Ising model on the simple cubic lattice, with J₁, J₃, W₁, W₂ and h

The infinite simple cubic lattice consists of the integer points (x, y, z), with metric R² = x² + y² + z². Each site has a spin σ = ±1, and H = Σ J σᵢσⱼ + Σ W σᵢσⱼσₖ − Σ h σᵢ, counting each pair once, with couplings labelled by symmetry class. W₁ acts on every image of the right triangle (0,0,0), (1,0,0), (0,1,0) (12 per site). W₂ acts on every image of the straight row (0,0,0), (1,0,0), (2,0,0) (3 per site).

class | R² | example | pairs per site
1 | 1 | (0,0,0) to (1,0,0) | 3
3 | 3 | (0,0,0) to (1,1,1) | 4

Bound the ground-state energy per site, E₀, for (J₁, J₃, W₁, W₂, h) = (3, 1, 1, 1, 11), (3, 1, 1, −1, 15), (20, 15, 9, 11, 369), (6, 1, 2, −1, 108) and (4, 3, 2, 1, 108).

With spatial averages M = ⟨σ⟩, C = ⟨σᵢσⱼ⟩ and T = ⟨σᵢσⱼσₖ⟩, the energy per site is E = 3J₁C₁ + 4J₃C₃ + 12W₁T₁ + 3W₂T₂ − hM. An inequality that holds in every state of a small cluster can be averaged over all the cluster's symmetry images. That makes it a linear constraint on these moments in any configuration, periodic or not. Below, a, b, c, … are the values on a cluster's sites, in order, and brackets give the classes of their pairs. Each step adds a constraint that the last optimum violates, and minimizes E again. The steps were picked from a wider search, with the final certificate known.

For (3, 1, 1, 1, 11), E = −11M + 9C₁ + 4C₃ + 12T₁ + 3T₂. Term by term, E ≥ −39 at the moments (M, C₁, C₃, T₁, T₂) = (1, −1, −1, −1, −1).
On the pair a (0,0,0), b (1,0,0) [in class 1], L₁ = ⟨(1−a)(1−b)⟩ = 1 − 2M + C₁ ≥ 0. It was −2 at the last optimum; now linear programming gives E ≥ −28 at (0, −1, −1, −1, −1).
On the straight row a (0,0,0), b (1,0,0), c (2,0,0), add these lines, whose means follow the arrows:
  a + c → 2M
  ab + bc → 2C₁
  2abc → 2T₂
Over 2³ states the least sum is −2, so L₂ = 1 + M + C₁ + T₂ ≥ 0. It was −1; now E ≥ −77/3 at (1/3, −1/3, −1, −1, −1).
On (0,0,0), (1,1,1) [in class 3], L₃ = ⟨(1−a)(1−b)⟩ = 1 − 2M + C₃ ≥ 0. It was −2/3; now E ≥ −25 at (0, −1, −1, −1, 0).
On (0,0,0), (1,0,0), (0,1,0), add:
  b + c → 2M
  ab + ac → 2C₁
  2abc → 2T₁
Over 2³ states the least sum is −2, so L₄ = 1 + M + C₁ + T₁ ≥ 0. It was −1; now E ≥ −23 at (1/3, −1/3, −1/3, −1, −1).
On the square a (0,0,0), b (1,0,0), c (0,1,0), d (1,1,0), add:
  ab + ac + bd + cd → 4C₁
  2(abc + abd + acd + bcd) → 8T₁
Over 2⁴ states the least sum is −4, so L₅ = 1 + C₁ + 2T₁ ≥ 0. It was −4/3; now E ≥ −15 at (1/3, −1/3, −1/3, −1/3, −1).
On a (−1,0,0), b (0,0,0), c (1,0,0), d (0,−1,1), e (0,1,1), add:
  −(a + c + d + e) − 2b → −6M
  ad + ae + cd + ce → 4C₃
  de − ac → 0, in a further class 4, with R² = 4
  2abc → 2T₂
Over 2⁵ states the least sum is −4, so L₆ = 2 − 3M + 2C₃ + T₂ ≥ 0. It was −2/3; now E ≥ −41/3 at (1/3, −1/3, 0, −1/3, −1).
The certificate is E + 41/3 = (8/3)L₁ + (1/3)L₂ + 6L₅ + 2L₆ + (2/3)(1 + T₂), in which no term is negative. From above, a search of periodic cells suggests σ = −1 only where x + y − z ≡ 0 mod 3 (3-site cell). Per cell 6 of 9 and 6 of 12 pairs are antiparallel, which matches the optimum, so E₀ = −41/3.
Relative to the ordering energy (a uniformly random configuration’s energy minus this one’s), 41/3, the gap went 185%, 105%, 88%, 83%, 68%, 9.8%, 0, and dropping one constraint reopens it to 39% (L₁), 2.4% (L₂), 59% (L₅) or 9.8% (L₆). For general couplings the multipliers are (3J₁ − 6J₃ − 6W₁ + h)/3 on L₁, (6J₁ + 6J₃ − 12W₁ − h)/3 on L₂, 6W₁ on L₅, 2J₃ on L₆ and (12W₁ + 9W₂ + h − 6J₁ − 12J₃)/3 on (1 + T₂). Varying h alone, the proof holds for 9 ≤ h ≤ 12. Below 9 the structure is beaten by σ = −1 only where x + y + z ≡ 0 mod 2 (2-site cell, rock-salt order), with moments (0, −1, −1, 0, 0).

For (3, 1, 1, −1, 15), E = −15M + 9C₁ + 4C₃ + 12T₁ − 3T₂. With L₁ to L₆, E ≥ −17 at (1, 1, 1, −1, 1).
On the sites of L₄, add:
  −(b + c) → −2M
  −(ab + ac) → −2C₁
  2abc → 2T₁
Over 2³ states the least sum is −2, so L₇ = 1 − M − C₁ + T₁ ≥ 0. It was −2; now E ≥ −33/2 at (1/2, 0, 0, −1/2, 1).
On the sites of L₂, add:
  −(a + c) → −2M
  ab + bc → 2C₁
  −2abc → −2T₂
Over 2³ states the least sum is −2, so L₈ = 1 − M + C₁ − T₂ ≥ 0. It was −1/2; now E ≥ −15 at (1/2, 0, 0, −1/2, 1/2).
On a (0,0,0), b (1,0,0), c (0,1,0), d (1,1,0), e (0,0,1), add:
  −2(d + e) → −4M
  −(ab + ac) → −2C₁
  2de → 2C₃
  2(abe + ace + bcd) + abd + acd → 8T₁
Over 2⁵ states the least sum is −4, so L₉ = 2 − 2M − C₁ + C₃ + 4T₁ ≥ 0. It was −1; now E ≥ −43/3 at (1/3, −1/3, −1/3, −1/3, 1/3).
On a (0,0,0), b (1,0,0), c (0,1,0), d (1,1,0), e (0,0,1), f (1,0,1), g (0,1,1), add:
  −4(d + f + g) − 6(b + c + e) → −30M
  6(bg + cf + de) → 18C₃
  6(bdf + cdg + efg) + 4(bcd + bef + ceg) + 3(abd + abf + acd + acg + aef + aeg) + 2(abc + abe + ace) → 54T₁
Over 2⁷ states the least sum is −30, so L₁₀ = 5 − 5M + 3C₃ + 9T₁ ≥ 0. It was −2/3; now E ≥ −14 at (1/4, −1/2, −1/2, −1/4, 1/4).
The certificate is E + 14 = (9/4)L₁ + (5/2)L₃ + (15/4)L₅ + 3L₈ + (1/2)L₁₀. Take σ = −1 only at (0,0,0), (1,1,0), (1,0,1), with periods (2,0,0), (0,2,0), (0,0,2) (8-site cell). Per cell 18 of 24 and 24 of 32 pairs are antiparallel, which matches the optimum, so E₀ = −14.
Relative to the ordering energy, 14, the gap went 21%, 18%, 7.1%, 2.4%, 0, and dropping one constraint reopens it to 21% (L₁), 3.2% (L₃), 8.2% (L₅), 16% (L₈) or 2.4% (L₁₀). The simpler choice of σ = −1 only where x + y + z ≡ 0 mod 2 (2-site cell, rock-salt order) has moments (0, −1, −1, 0, 0), so the certificate's nonzero term is L₁₀ = 2, and it lies (1/2)·2 = 1 above the lower bound.

For (20, 15, 9, 11, 369), E = −369M + 60C₁ + 60C₃ + 108T₁ + 33T₂. With L₁ to L₁₀, E ≥ −4626/19 at (11/19, 3/19, 7/19, −5/19, −1).
On the sites of L₂, add:
  −(a + c) → −2M
  −(ab + bc) → −2C₁
  2abc → 2T₂
Over 2³ states the least sum is −2, so L₁₁ = 1 − M − C₁ + T₂ ≥ 0. It was −14/19; now E ≥ −228 at (1/2, 0, 0, −1/4, −1/2).
On a (0,0,0), b (1,0,0), c (0,1,0), d (1,1,0), e (0,0,1), f (1,0,1), add:
  −2(a + b) − 3(c + d + e + f) → −16M
  −2(ac + ae + bd + bf + cd + ef) → −12C₁
  4(cf + de) → 8C₃
  4(ace + bdf) + 3(acd + aef + bcd + bef) + abc + abd + abe + abf → 24T₁
Over 2⁶ states the least sum is −12, so L₁₂ = 3 − 4M − 3C₁ + 2C₃ + 6T₁ ≥ 0. It was −1/2; now E ≥ −222 at (2/5, −1/5, 0, −1/3, −4/5).
On a (1,0,−1), b (0,−1,0), c (0,0,0), d (1,0,0), e (0,1,0), f (1,0,1), add:
  −2(c + d) − 3(a + b + e + f) → −16M
  −(ad + bc + ce + df) − 2cd → −6C₁
  2(ab + ae + bf + ef) → 8C₃
  2(acd + bcd + cde + cdf) → 8T₁
  2(adf + bce) → 4T₂
Over 2⁶ states the least sum is −10, so L₁₃ = 5 − 8M − 3C₁ + 4C₃ + 4T₁ + 2T₂ ≥ 0. It was −8/15; now E ≥ −1086/5 at (2/5, −1/5, 1/5, −2/5, −4/5).
On the cube a (0,0,0), b (1,0,0), c (0,1,0), d (1,1,0), e (0,0,1), f (1,0,1), g (0,1,1), k (1,1,1), add:
  −3(a + b + c + d + e + f + g + k) → −24M
  −(ab + ac + ae + bd + bf + cd + cg + dk + ef + eg + fk + gk) → −12C₁
  4(ak + bg + cf + de) → 16C₃
  2(abc + abd + abe + abf + acd + ace + acg + aef + aeg + bcd + bdf + bdk + bef + bfk + cdg + cdk + ceg + cgk + dfk + dgk + efg + efk + egk + fgk) → 48T₁
Over 2⁸ states the least sum is −20, so L₁₄ = 5 − 6M − 3C₁ + 4C₃ + 12T₁ ≥ 0. It was −4/5; now E ≥ −213 at (1/2, 0, 1/4, −1/4, −1/2).
The certificate is E + 213 = (489/4)L₁ + 15L₁₁ + (3/2)L₁₂ + 9L₁₃ + (21/4)L₁₄. Take σ = −1 only at (0,0,0), (2,1,0), (1,2,0), (1,0,1), (3,1,1), (0,2,1), (1,1,2), (0,1,3), with periods (2,2,2), (2,−2,2), (−2,2,2) (32-site cell). Per cell 48 of 96 and 48 of 128 pairs are antiparallel, which matches the optimum, so E₀ = −213.
Relative to the ordering energy, 213, the gap went 14%, 7.0%, 4.2%, 2.0%, 0, and dropping one constraint reopens it to 89% (L₁), 3.6% (L₁₁), 0.28% (L₁₂), 2.8% (L₁₃) or 2.0% (L₁₄). The simpler choice of σ = −1 only where x + y − z ≡ 0 mod 3 (3-site cell) has moments (1/3, −1/3, 0, −1/3, −1), so the certificate's nonzero term is L₁₂ = 2/3, and it lies (3/2)·(2/3) = 1 above the lower bound.

For (6, 1, 2, −1, 108), E = −108M + 18C₁ + 4C₃ + 24T₁ − 3T₂. With L₁ to L₁₄, E ≥ −200/3 at (2/3, 1/3, 1/3, 0, 2/3).
On the sites of L₁₄, add:
  −5(a + b + c + d + e + f + g + k) → −40M
  −3(ab + ac + ae + bd + bf + cd + cg + dk + ef + eg + fk + gk) → −36C₁
  4(ak + bg + cf + de) → 16C₃
  2(abc + abd + abe + abf + acd + ace + acg + aef + aeg + bcd + bdf + bdk + bef + bfk + cdg + cdk + ceg + cgk + dfk + dgk + efg + efk + egk + fgk) → 48T₁
Over 2⁸ states the least sum is −28, so L₁₅ = 7 − 10M − 9C₁ + 4C₃ + 12T₁ ≥ 0. It was −4/3; now E ≥ −265/4 at (3/4, 1/2, 1/2, 1/4, 3/4).
The certificate is E + 265/4 = (609/16)L₁ + (11/4)L₃ + (81/4)L₇ + 3L₈ + (5/16)L₁₅. Take σ = −1 only at (0,0,0), with periods (2,0,0), (0,2,0), (0,0,2) (8-site cell). Per cell 6 of 24 and 8 of 32 pairs are antiparallel, which matches the optimum, so E₀ = −265/4.
Relative to the ordering energy, 265/4, the gap went 0.63%, 0, and dropping one constraint reopens it to 80% (L₁), 4.2% (L₃), 10% (L₇), 1.1% (L₈) or 0.63% (L₁₅). The simpler choice of σ = +1 everywhere has moments (1, 1, 1, 1, 1), so the certificate's nonzero term is L₁₅ = 4, and it lies (5/16)·4 = 5/4 above the lower bound.

For (4, 3, 2, 1, 108), E = −108M + 12C₁ + 12C₃ + 24T₁ + 3T₂. With L₁ to L₁₅, E ≥ −249/4 at (3/4, 1/2, 1/2, 1/4, 1/4).
On a cluster of 11 sites, optimized weights (not listed), checked on all 2¹¹ states, give L₁₆ = 21 − 27M − 23C₁ + 8C₃ + 20T₁ + 5T₂ ≥ 0. It was −1/2; now E ≥ −1239/20 at (3/4, 1/2, 1/2, 1/4, 7/20).
The certificate is E + 1239/20 = (2871/80)L₁ + (93/20)L₃ + (87/20)L₇ + (51/80)L₁₅ + (3/5)L₁₆. Take σ = −1 only at (0,0,0), with periods (2,0,0), (1,2,0), (1,0,2) (8-site cell). Per cell 6 of 24 and 8 of 32 pairs are antiparallel, and the moments are (3/4, 1/2, 1/2, 1/4, 5/12), so −1239/20 ≤ E₀ ≤ −247/4. The gap, (3/5)·(1/3) = 1/5, comes from L₁₆ = 1/3. The search did not close it.
Relative to the ordering energy, 247/4, the gap went 0.81%, 0.32%, and dropping one constraint widens it to 80% (L₁), 4.9% (L₃), 1.3% (L₇), 1.7% (L₁₅) or 0.81% (L₁₆). The simpler choice of σ = −1 only where 2x + 2y − z ≡ 0 mod 6 (6-site cell) has moments (2/3, 1/3, 1/3, 1/9, 0), so the certificate's nonzero terms are L₇ = 1/9 and L₁₆ = 2/9, and it lies (87/20)·(1/9) + (3/5)·(2/9) = 37/60 above the lower bound.

The searches whose results were kept took 2 s.